Free energy of the Blume–Emery–Griffiths model on the square lattice

The infinite square lattice has a site at each integer (x,y). Bonds join sites that differ by (1,0) or (0,1). Each site has a spin σ = +1, 0 or −1. The Boltzmann weight has a factor 2^(σᵢσⱼ) · (3/4)^(σᵢ²σⱼ²) for each bond and 10^(σᵢ²) for each site. Bound κ = lim Z^(1/N), where Z sums these weights on a rectangle of N sites with free boundaries. The free energy per site is −kT ln κ.

Bounds are rounded outwards (lower ones down, upper ones up), and the gaps between them come from the printed numbers.

Let λₙ and μₙ be the growth factors of Z per row on an open strip and on a cylinder, with rows of n sites. Building Z column by column instead uses a matrix S that is symmetric, because the weights are mirror symmetric. Rayleigh's principle for S, with half of a strip as trial vector, gives κ^(n−m) ≥ λₙ/λₘ for odd m < n, and tr Sⁿ gives κⁿ ≤ μₙ for even n (Calkin–Wilf).

Each growth factor is the top eigenvalue of a transfer matrix T. Rows equivalent under spatial symmetry or exchanging + with − form one class. Entry (i, j) sums the weights of all rows of class j that can follow one of class i.

Strip of 1, on +, 0: 4T = [75 4; 80 4], so λ₁ = (79 + 7√129)/8 ≈ 19.813.
Strip of 2, on ++, +0, +−, 00: 128T = [45900 4800 5400 128; 36000 4960 9000 128; 21600 4800 11475 128; 38400 5120 9600 128] maps (57, 49, 35, 52) to (3047156, 2616696, 1874681, 2782336), so 2616696/49 ≤ 128λ₂ ≤ 1874681/35. Numerically, λ₂ ≈ 417.68.
Cylinder of 2, joined both ways round, on ++, +0, +−, 00: 1024T = [550800 38400 16200 1024; 432000 39680 27000 1024; 259200 38400 34425 1024; 460800 40960 28800 1024] maps (21, 17, 11, 18) to (12416232, 10061992, 6493107, 10708352), so 6493107/11 ≤ 1024μ₂ ≤ 10708352/18. Numerically, μ₂ ≈ 577.42.

Each eigenvalue lies between a Rayleigh quotient and the largest ratio (Tv)ᵢ/vᵢ of a positive vector (Collatz–Wielandt), and what follows uses those enclosures unrounded, or the exact values. The table takes the best m, and gives the least gap so far in ln κ over the estimated entropy, Δ ≈ 0.14 per site.
n | m | κ ≥ | κ ≤ | gap/Δ | time
2 | 1 | 21.0807 | 24.0295 | 94% | <0.01 s
3 | 1 | 21.5552 | – | 78% | <0.01 s
4 | 3 | 22.5305 | 23.1541 | 20% | <0.01 s
5 | 3 | 22.6624 | – | 15% | <0.01 s
6 | 5 | 22.9363 | 23.0929 | 4.9% | <0.01 s
7 | 5 | 22.9730 | – | 3.7% | <0.01 s
8 | 7 | 23.0470 | 23.0855 | 1.2% | 0.07 s
9 | 7 | 23.0564 | – | 0.90% | 0.06 s
10 | 9 | 23.0751 | 23.0844 | 0.29% | 0.9 s
11 | 9 | 23.0774 | – | 0.22% | 0.7 s
12 | 11 | 23.0819 | 23.0843 | 0.074% | 11 s

The trial vector may also weight the states +, 0, − along each side of the strip: (3, 2, 1) lifts √(λ₃/λ₁) from 21.5552 to 23.0821, and (0, 0, 1) lifts √(λ₅/λ₃) from 22.6624 to 23.0820.

Altogether 23.0821 ≤ κ ≤ 23.0843, so 3.139057 ≤ ln κ ≤ 3.139153. With all weights raised to the powers 1 ∓ 0.02, μ₁₂ gives κ ≤ 21.7434 and κ ≤ 24.5134. As ln κ is convex in that power, chords to κ ≥ 23.0821 bound its slope, the mean log weight per site: 2.987 ≤ ⟨ln w⟩ ≤ 3.009. So the entropy has 0.130 ≤ ln κ − ⟨ln w⟩ ≤ 0.153.